Zero-point energy of ²⁴Mg¹²¹Sb from local energies

The ⁴Σ⁻ state of ²⁴Mg¹²¹Sb, not rotating and with electron spin ignored, is modelled in cm⁻¹ on the whole line by

H = −2.729 d²/dx² + V, V = 3404y² + 810y³ + 190y⁴, y = 1 − e⁻ˣ < 1.

Here x = 1.8(r − 2.896) for a bond length r in Å, and the reduced mass 20.015 u gives the kinetic coefficient K = 2.729. V was fitted to B3LYP/def2-TZVPP energies from 2.58 to 3.48 Å (rms error 0.9 cm⁻¹ about its unrounded minimum) and made to keep a single well outside that range; the rounded numbers define H.

Enclose the lowest eigenvalue E₀, and test the spectroscopic formulas for ²⁴Mg¹²¹Sb against it. All claims are about this model, not about experiment.

Bounds, including any figure marked "at least", are rounded outwards (lower ones down, upper ones up). Slacks and percentages come from the printed numbers.

Expanding, V = 3404(x² − 0.762x³ + 0.2822x⁴ + …). Perturbation theory then gives levels Y₀₀ + ωₑ(v + ½) − ωₑxₑ(v + ½)², with ωₑ = 2√(2.729·3404) = 192.76427, ωₑxₑ = 1.81618 and Dunham's constant Y₀₀ = −0.05785.

A Morse curve D(y − η)² has levels (2v + 1)√(KD)(1 − η) − K(v + ½)². With D = 2555.2 and η = −0.0061, V minus that curve is about −0.09508 − 31.17y + 848.8y² + 810y³ + 190y⁴, which is at least −0.377 (lowest at y = 0.018). So

E₀ ≥ √(2.729·2555.2)·1.0061 − 2.729/4 − 0.377 ≥ 82.95.

For A = d/dx + W(y), H = K A†A + U with U = V − KW² + K(1 − y)dW/dy, so E₀ ≥ min U. A linear W repeats the Morse comparison. A term wy² in W would cancel the 810y³ at w ≈ 4.21, and keeps U bounded below for |w| < √(190/2.729) = 8.34. Take

W = −0.3809 + 35.264y + 4.19y²,
U ≈ 95.8395 − 0.05427y − 3.805y² + 3.547y³ + 142.1y⁴.

U has minima 95.8145 at y = −0.122 and 95.8130 at y = 0.110, so E₀ ≥ 95.813. That removes 99.5% of the Morse bound's slack. It is still 0.058 under the best upper bound below, 95.8712848. In an uncertified grid solution the discarded K⟨A†A⟩ accounts for 0.00011 cm⁻¹, and the rest is the mean of U above the bound.

From above, take φ = exp(−34.98x − 35.3e⁻ˣ). Integrating by parts, 70.6⟨yⁿ⁺¹⟩ = (0.64 − n)⟨yⁿ⟩ + n⟨yⁿ⁻¹⟩, so ⟨y⟩ = 0.009065, ⟨y²⟩ = 0.0141181, ⟨y³⟩ = −1.52×10⁻⁵ and ⟨y⁴⟩ = 0.0006004. The kinetic energy is 2.729·34.98/2, and

E₀ ≤ ⟨H⟩ ≈ 47.7302 + 48.0579 − 0.0123 + 0.1141, at most 95.890.

The local energy Hφ/φ ≈ 96.054 − 34.68y + 3.42y² + 810y³ + 190y⁴ has variance σ² = 10.977. Also V ≥ 2580(y + 0.02)² − 4.1, which puts E₁ above 246.5. Temple's inequality, E₀ ≥ ⟨H⟩ − σ²/(E₁ − ⟨H⟩), then lowers ⟨H⟩ by 10.977/(246.5 − 95.890) ≈ 0.0729, to E₀ ≥ 95.817.

Now multiply φ by a polynomial F(y). Any positive ψ gives Barta's bound E₀ ≥ min Hψ/ψ, which is the factorization with W = −ψ′/ψ; a linear program chooses F for it. Temple's bound uses the F of lowest energy (Ritz's). Each slack is the distance below 95.8712848, relative to the anharmonic shift |E₀ − ωₑ/2| = 0.511.

degree ≤ | Barta | slack | Temple | slack | Ritz (upper) | time
0 | −6377.47 | 1270000% | 95.817 | 11% | 95.890 | 300 ms
2 | −3240.04 | 653000% | 95.822 | 9.6% | 95.890 | 500 ms
4 | −1192.50 | 252000% | 95.87093 | 0.069% | 95.871343 | 600 ms
6 | −55.37 | 29600% | 95.8712818 | 0.00059% | 95.8712852 | 800 ms
8 | 95.8645 | 1.3% | 95.8712845 | 5.9×10⁻⁵% | 95.8712848 | 1.1 s

Barta's certificate for degree ≤ 6 is F = 1 + 4.79y + 22.34y² + 49.3y³ + 54.044y⁴ + 27.798y⁵ + 5.536y⁶. Its local energy dips to −54.800 at y = −3.041, −55.361 at y = −1.510, −51.782 at y = −0.640 and −53.753 at y = −0.067, while φ has an rms width of 0.12 in y. Sturm's theorem shows that neither F nor (H + 55.37)(Fφ)/φ has a root with y ≤ 1.

Barta's bound passes Temple's for φ alone at degree 8. For ²⁴Mg¹²¹Sb the best enclosure is 95.8712845 ≤ E₀ ≤ 95.8712848 cm⁻¹. Hence ωₑ/2 = 96.382 is too high by at least 0.51, ωₑ/2 − ωₑxₑ/4 = 95.9281 is too high by at least 0.056 and ωₑ/2 − ωₑxₑ/4 + Y₀₀ = 95.87024 is too low by at least 0.0010.

Gaps and ratios use the printed bounds unless stated. Intermediate decimals and uncertified values are each rounded from full precision. The final lower bound is the table's at degree 8, and the worked certificates are lower rungs.